The scattering length of the potential e^(−r) − e^(−4r)/2 in the s wave, bounded by its Born series

In the continuum in three dimensions, H = −∇² + g v(r) (ħ = 1, mass ½), with v(r) = e^(−r) − e^(−4r)/2. At zero energy and ℓ = 0 the radial function R approaches 1 − a/r. How tightly do N Born terms confine a at g = 2 and g = −0.88, and what changes with v multiplied by e^(−r)?

Bounds are rounded outwards (lower ones down, upper ones up), as is the limit on the eigenvalues x, but coefficients in formulas go to the nearest. Percentages, except shares of μ, come from the printed numbers.

Expand r R = Σ(−g)ⁿfₙ from the free solution f₀ = r. Later orders are bounded and solve −fₙ₊₁″ = v fₙ with fₙ₊₁(0) = 0. Then a = m₀g − m₁g² + m₂g³ − …, with mₙ = fₙ₊₁(∞).

v f₀ = r e^(−r) − r e^(−4r)/2
f₁ = 127/64 − (2 + r)e^(−r) + (1/64 + r/32)e^(−4r)
m₀ = 127/64 = 1.984375
v f₁ = 127e^(−r)/64 − (2 + r)e^(−2r) − 127e^(−4r)/128 + (65/64 + 17r/32)e^(−5r) − (1/128 + r/64)e^(−8r)
f₂ = 2501233/2048000 − 127e^(−r)/64 + (3/4 + r/4)e^(−2r) + 127e^(−4r)/2048 − (393/8000 + 17r/800)e^(−5r) + (3/16384 + r/4096)e^(−8r)
m₁ = 2501233/2048000 ≈ 1.221305
m₂ ≈ 0.8177801, m₃ ≈ 0.5539833, m₄ ≈ 0.3760109, m₅ ≈ 0.2553018

These are moments of a positive measure μ on the eigenvalues x of the Birman–Schwinger kernel K = √v (−∇²)⁻¹ √v, and a = ∫ g dμ/(1 + gx). Here Tr K = 31/32 = 0.96875 and Tr K² = 24601/51200 ≈ 0.48049, which exceeds each x², so 0 < x < 1/1.44. For g > −1.44, Jensen's inequality for dμ shows that (127g/64)/(1 + 0.615461g) is below a for repulsion and above it for attraction. For x dμ it gives a ≤ 127g/64 − 1.22131g²/(1 + 0.669595g). For (1 − 1.44x)dμ, whose mean is (m₁ − 1.44m₂)/(m₀ − 1.44m₁) ≈ 0.193632, it gives a ≥ 0.312957g/(1 + 0.193632g) + 1.67142g/(1 + 25g/36). With m₀m₂ − m₁² ≈ 0.13120, m₀m₃ − m₁m₂ ≈ 0.10055 and m₁m₃ − m₂² ≈ 0.0078184, the two-point Gauss rule sharpens the first formula to (127g/64 + 0.299563g²)/(1 + 0.766422g + 0.0595929g²). Decimals are shown rounded, while these formulas, the Born sums and the bounds use unrounded ones. The tables use such rules for N moments, fixing nodes at the ends of the range as needed (Radau, Lobatto), and gaps are relative to a as found by direct integration.

At g = 2 the series diverges, its radius being below m₀/m₁ ≈ 1.625:
N | Born sum | lower | upper | gap
1 | 3.969 | 1.66 | 3.97 | 124%
2 | −0.9165 | 1.778 | 1.924 | 7.8%
3 | 5.626 | 1.850 | 1.881 | 1.7%
4 | −3.238 | 1.86452 | 1.8708 | 0.34%
5 | 8.794 | 1.86481 | 1.865166 | 0.019%
6 | −7.545 | 1.8651237 | 1.865147 | 0.0012%
Direct integration (uncertified) gives 1.8651248, so the upper bound has 90% of the slack at N = 4.

At g = −0.88 the sector has no bound state, since 0.88 < 1.44:
N | Born sum | lower | upper | gap
1 | −1.746 | −4.50 | −1.74 | 68%
2 | −2.692 | −4.18 | −3.80 | 9.3%
3 | −3.249 | −4.115 | −4.048 | 1.6%
4 | −3.582 | −4.090 | −4.07392 | 0.39%
5 | −3.780 | −4.07544 | −4.074551 | 0.022%
6 | −3.899 | −4.074605 | −4.07457282 | 0.00079%
Direct integration (uncertified) gives −4.07457311, so the four-term sum misses by 12% and the Gauss rule by 0.016%.

With v multiplied by e^(−r):
v f₀ = r e^(−2r) − r e^(−5r)/2
f₁ = 121/500 − (1/4 + r/4)e^(−2r) + (1/125 + r/50)e^(−5r)
m₀ = 121/500 = 0.242
v f₁ = 121e^(−2r)/500 − (1/4 + r/4)e^(−4r) − 121e^(−5r)/1000 + (133/1000 + 29r/200)e^(−7r) − (1/250 + r/100)e^(−10r)
f₂ = 980219/27440000 − 121e^(−2r)/2000 + (3/128 + r/64)e^(−4r) + 121e^(−5r)/25000 − (1221/343000 + 29r/9800)e^(−7r) + (3/50000 + r/10000)e^(−10r)
m₁ = 980219/27440000 ≈ 0.03572227
m₂ ≈ 0.005718778, m₃ ≈ 0.0009255775
Now Tr K = 23/100 = 0.23 and Tr K² = 26821/980000 ≈ 0.027368, so 0 < x < 1/6. For g > −6, 0.0398478g/(1 + 0.0509498g) + 0.202152g/(1 + g/6) ≤ a ≤ 121g/500 − 0.0357223g²/(1 + 0.160090g). At g = 2 that is 0.37555 ≤ a ≤ 0.375766, around the integrated 0.37567800, a gap of 0.057% instead of 1.7%. The Gauss rule (121g/500 + 0.00848059g²)/(1 + 0.182656g + 0.00333109g²) gives a ≥ 0.37567704. Numerically, the largest x is 1/6.165 instead of 1/1.473, and its share of μ 90% instead of 89%.